A ground-state bootstrap for a spin-½ chain with XXX, YZY and XX terms

Each site n ∈ ℤ has a spin ½, with Pauli matrices Xₙ, Yₙ, Zₙ, and

H = Σₙ [XₙXₙ₊₁Xₙ₊₂ − 0.25 YₙZₙ₊₁Yₙ₊₂ + 1.5 XₙXₙ₊₁].

Without a trial state, bound ⟨XₙXₙ₊₁Xₙ₊₂⟩ and the energy per site, e, in every translation-invariant ground state.

Bounds are rounded outwards (lower ones down, upper ones up). Widths and percentages come from the printed bounds.

A ground state is stationary and no local operator A can lower its energy, so ⟨[H, A]⟩ = 0 and ⟨A†[H, A]⟩ ≥ 0. Here

[H, Xₙ] = 2i(0.25Yₙ₋₂Zₙ₋₁Zₙ − 0.25Yₙ₋₁YₙYₙ₊₁ + 0.25ZₙZₙ₊₁Yₙ₊₂),
[H, Yₙ] = 2i(1.5Xₙ₋₁Zₙ + 1.5ZₙXₙ₊₁ + Xₙ₋₂Xₙ₋₁Zₙ + Xₙ₋₁ZₙXₙ₊₁ + 0.25Yₙ₋₁XₙYₙ₊₁ + ZₙXₙ₊₁Xₙ₊₂),
[H, Zₙ] = 2i(−1.5Xₙ₋₁Yₙ − 1.5YₙXₙ₊₁ − Xₙ₋₂Xₙ₋₁Yₙ − 0.25Yₙ₋₂Zₙ₋₁Xₙ − Xₙ₋₁YₙXₙ₊₁ − 0.25XₙZₙ₊₁Yₙ₊₂ − YₙXₙ₊₁Xₙ₊₂).

A semidefinite program over locally translation-invariant density matrices on four spins gives only ⟨XₙXₙ₊₁Xₙ₊₂⟩ ≤ 1. Each line adds one equation, or the real part of one inequality, rescaled and with its strings translated to the origin. It was picked for its gain and brevity, from up to 12 violated ones tried at that step. Its value at the previous optimum and the program's new bound follow. Any last steps that gained almost nothing are left out.
- A = Z₁ + iY₁X₂: ⟨8X₁ + 12X₁X₂ + 6X₁X₃ + 12X₁X₂X₃ − 2Y₁Z₂Y₃ − Z₁Y₂Y₃ + 4X₁X₂X₄⟩ ≤ −6 (was 12.00), and now ⟨XₙXₙ₊₁Xₙ₊₂⟩ ≤ 0.293.
- A = Y₂ + 2iZ₂ − 2X₁Y₂: ⟨8X₁ − 60X₁X₂ − 16X₁X₃ − 84X₁X₂X₃ + 8Y₁Y₂Z₃ + 17Y₁Z₂Y₃ − 32X₁X₃X₄ + 16X₁X₂X₃X₄⟩ ≥ 48 (was −4.31), and now ⟨XₙXₙ₊₁Xₙ₊₂⟩ ≤ 0.086.
- A = Z₂ + iX₁Y₂: ⟨8X₁ + 12X₁X₂ + 6X₁X₃ + 12X₁X₂X₃ − Y₁Y₂Z₃ − 2Y₁Z₂Y₃ + 4X₁X₃X₄⟩ ≤ −6 (was −5.51), and now ⟨XₙXₙ₊₁Xₙ₊₂⟩ ≤ 0.074.

Starting afresh from e ≤ 2.508:
- A = Y₂ − iX₁Z₂: ⟨8X₁ + 12X₁X₂ + 6X₁X₃ + 12X₁X₂X₃ − 2Y₁Z₂Y₃ − Z₁Y₂Y₃ + 4X₁X₃X₄⟩ ≤ −6 (was 42.04), and now e ≤ 0.501.
- A = 2Y₁Y₂ + iY₁Z₂ + iZ₁Y₂: ⟨24X₁ − 20X₁X₂ − 12X₁X₃ + 5Y₁Z₂Y₃ − 4X₁X₂X₄ − 4X₁X₃X₄ + 16X₁X₂X₃X₄⟩ ≥ 0 (was −32.00), and now e ≤ 0.237.
- A = Y₁Z₂ − Z₁Y₂: ⟨12X₁X₂ − 12X₁X₃ + 8X₁X₂X₃ − Y₁Z₂Y₃ − 4X₁X₂X₄ − 4X₁X₃X₄⟩ ≤ 0 (was 6.47), and now e ≤ −0.041.
No short condition was found that clearly improves ⟨XₙXₙ₊₁Xₙ₊₂⟩ ≥ −1.

The state may be averaged over complex conjugation and over the Pauli strings that commute with H, which settles many equations. With the remaining ones that fit the window (for single strings A within it), and the inequalities of all A on k adjacent spins, the bounds are as follows. Widths are those of e, relative to the estimate |e| ≈ 1.56702 from the trial state below.

spins | k | equations | ⟨XₙXₙ₊₁Xₙ₊₂⟩ | e | width / |e| | time
3 | 1 | 0 | −1 to 0.485 | −1.751 to 0.501 | 144% | 0.04 s
4 | 2 | 0 | −1 to 0.012 | −1.610 to −0.109 | 96% | 0.07 s
5 | 3 | 4 | −0.964 to −0.127 | −1.609 to −1.489 | 7.7% | 0.2 s
6 | 4 | 20 | −0.848 to −0.187 | −1.609 to −1.502 | 6.8% | 7 s

A matrix-product state of bond dimension 32 has ⟨XₙXₙ₊₁Xₙ₊₂⟩ = −0.4033 and proves e ≤ −1.56702. On six spins:

conditions | ⟨XₙXₙ₊₁Xₙ₊₂⟩
equations only | −1 to 1
equations, k = 1 | −1 to 0.455
equations, k = 2 | −1.000 to 0.001
equations, k = 3 | −0.962 to −0.139
equations, k = 4 | −0.848 to −0.187
e ≤ −1.56702 only | −0.901 to −0.098
equations, k = 4, e ≤ −1.56702 | −0.733 to −0.266

On six spins positivity alone gives e ≥ −1.609, and commutators add nothing to these digits. Without a trial state, the best bounds are −0.848 ≤ ⟨XₙXₙ₊₁Xₙ₊₂⟩ ≤ −0.187 and −1.609 ≤ e ≤ −1.502. They come from the first table's row for six spins. The programs' certificates are not printed.